Pairing of 72 active spin-½ atoms in shells of a circular trap: quasi-spin bounds

Above four frozen levels, the model keeps six levels at ε = 0, 1, 2, 3, 4, 5 (in model units), with room for Ω = 5, 6, 7, 8, 9, 10 time-reversed pairs. All 72 spin-½ atoms are paired (seniority 0). With p_j pairs in level j, and S₊ = Σ S_j₊ creating a pair in any state,
H = 2 p₂ + 4 p₃ + 6 p₄ + 8 p₅ + 10 p₆ − G S₊S₋, G = 0.1.
Bound the lowest energy E in this sector.

Bounds are rounded outwards (lower ones down, upper ones up), and the terms that go into them to the safe side. Gaps come from the printed numbers, unless stated otherwise.

The levels are quasi-spins 5/2, 3, 7/2, 4, 9/2, 5, with S_j₊S_j₋ = p_j(Ω_j − p_j + 1). The Fermi sea p = (5, 6, 7, 8, 9, 1) gives E ≤ 170 − 0.1·(5·1 + 6·1 + 7·1 + 8·1 + 9·1 + 1·10) = 165.5. The total quasi-spin is ≤ 45/2, so its Casimir gives S₊S₋ ≤ 36·10 = 360 and E ≥ 170 − 0.1·360 = 134. The state φ that attains 360 fills each level to 4/5, and has energy (4/5)·260 − 36 ≤ 172.00.

Schur complement. The state φ draws 36 of 45 places without replacement, so its energy variance is (36·9/44)·[2000/45 − (260/45)²] ≤ 81.455. Orthogonal to φ the quasi-spin is ≤ 43/2, so S₊S₋ ≤ 35·9 and H ≥ 170 − 0.1·315 = 138.5. The lower root of (172 − E)(138.5 − E) = 81.455 gives E ≥ 136.22.

Two-level pieces. Write H as a sum of five pieces, each with one step of the spectrum and a share of G, so that E is at least the sum of their minima. With q pairs above level k, a piece is tridiagonal in q, for two quasi-spins that Perron–Frobenius makes maximal.
k | piece | quasi-spins | q | lowest ≥
1 | 2 q − 0.001 S₊S₋ | 5/2, 20 | 31 to 36 | 61.684
2 | 2 q − 0.001 S₊S₋ | 11/2, 17 | 25 to 34 | 49.737
3 | 2 q − 0.021 S₊S₋ | 9, 27/2 | 18 to 27 | 31.144
4 | 2 q − 0.036 S₊S₋ | 13, 19/2 | 10 to 19 | 13.142
5 | 2 q − 0.041 S₊S₋ | 35/2, 5 | 1 to 10 | −2.464
Piece 1 has diagonal (61.685, 63.704, 65.727, 67.754, 69.785, 71.82) and off-diagonal −0.001·(√1440, √2112, √2142, √1680, 30). Shifted by −61.684, its pivots are 0.00100, 0.580, 4.04, 6.07, 8.10, 10 > 0.
Summing all five, E ≥ 153.24.

Barta. No off-diagonal element of H is positive, so E is at least the least local energy Hψ/ψ of any ψ > 0. With the amplitude Π x_j^p_j on each placement of the 36 pairs, Hψ/ψ = Σ 2ε_j p_j − G[36 + (Σ p_j/x_j)(Σ (Ω_j − p_j) x_j)]. For x = 1, 0.835, 0.671, 0.506, 0.341, 0.176, the five lowest of the 1,918 fillings p and the highest are
(0, 2, 7, 8, 9, 10): 252 − 0.1·(36 + 111.849·8.34) ≥ 155.11
(5, 4, 0, 8, 9, 10): 228 − 0.1·(36 + 108.812·6.367) ≥ 155.11
(1, 1, 7, 8, 9, 10): 250 − 0.1·(36 + 111.652·8.175) ≥ 155.12
(2, 0, 7, 8, 9, 10): 248 − 0.1·(36 + 111.454·8.01) ≥ 155.12
(5, 3, 1, 8, 9, 10): 230 − 0.1·(36 + 109.105·6.531) ≥ 155.14
(1, 6, 7, 8, 9, 5): 210 − 0.1·(36 + 89.231·4.88) ≥ 162.85
So E ≥ 155.11.

Cauchy–Schwarz. Here the hole ordering S₊S₋ = S₋S₊ + 27 does better. With weights w = 0.05, 0.075, 0.117, 0.173, 0.249, 0.336 of sum 1, S₋S₊ ≤ Σ S_j₋S_j₊/w_j, so H ≥ Σ f_j(p_j) − 2.7 with convex f_j:
f₁ = −(0.1/0.05)(p + 1)(5 − p), increments −6.00, −2.00, 2.00, 6.00, 10.00
f₂ = 2 p − (0.1/0.075)(p + 1)(6 − p), increments −3.33, −0.67, 2.00, 4.67, 7.33, 10.00
f₃ = 4 p − (0.1/0.117)(p + 1)(7 − p), increments −0.27, 1.44, 3.15, 4.85, 6.56, 8.27, 9.98
f₄ = 6 p − (0.1/0.173)(p + 1)(8 − p), increments 2.53, 3.69, 4.84, 6.00, 7.16, 8.31, 9.47, 10.62
f₅ = 8 p − (0.1/0.249)(p + 1)(9 − p), increments 5.19, 5.99, 6.80, 7.60, …, 11.61
f₆ = 10 p − (0.1/0.336)(p + 1)(10 − p), increments 7.62, 8.21, 8.81, 9.40, …, 12.98
The 36 smallest increments end at 10.00 (next: 10.01) and give p = (5, 6, 7, 7, 6, 5), so E ≥ 0 + 12 + 28 + 37.375 + 39.566 + 41.071 − 2.7 ≥ 155.31.

The projected BCS state (S₁₊ + 0.81 S₂₊ + 0.62 S₃₊ + 0.44 S₄₊ + 0.27 S₅₊ + 0.14 S₆₊)³⁶|0⟩/36! has a squared norm of about 1.25×10⁻¹⁸, the t³⁶ coefficient of (1 + t)⁵ (1 + 0.6561 t)⁶ (1 + 0.3844 t)⁷ (1 + 0.1936 t)⁸ (1 + 0.0729 t)⁹ (1 + 0.0196 t)¹⁰. It has ⟨p⟩ ≈ 4.90, 5.81, 6.63, 7.20, 6.91, 4.56 and, from unrounded values, Σ 2ε_j⟨p_j⟩ ≤ 182.1624 and ⟨S₊S₋⟩ ≥ 248.8408, so E ≤ 182.1624 − 0.1·248.8408 ≤ 157.279. Barta's least and greatest local energies Hψ/ψ for a converged ψ > 0 (1,918 components, 80 ms) give 157.266 ≤ E ≤ 157.267, with ⟨p⟩ ≈ 4.90, 5.81, 6.64, 7.20, 6.91, 4.55. That upper bound is a gain of 8.233 on the sea, of which this projected state misses 0.15%.

The column G = 0.1 gives the gap from each lower bound above to 157.267, as a share of that gain. The other two use their own gains, and retuned, unrounded bounds.
method | G = 0.025 | G = 0.1 | G = 0.4 | time
Casimir | 5498% | 283% | 36% | <1 ms
Schur | 6184% | 256% | 21% | <1 ms
two-level pieces | 215% | 49% | 2.8% | 0.1 s
Barta | 304% | 26% | 0.92% | 0.1 s
Cauchy–Schwarz | 0.76% | 24% | 16% | 0.1 s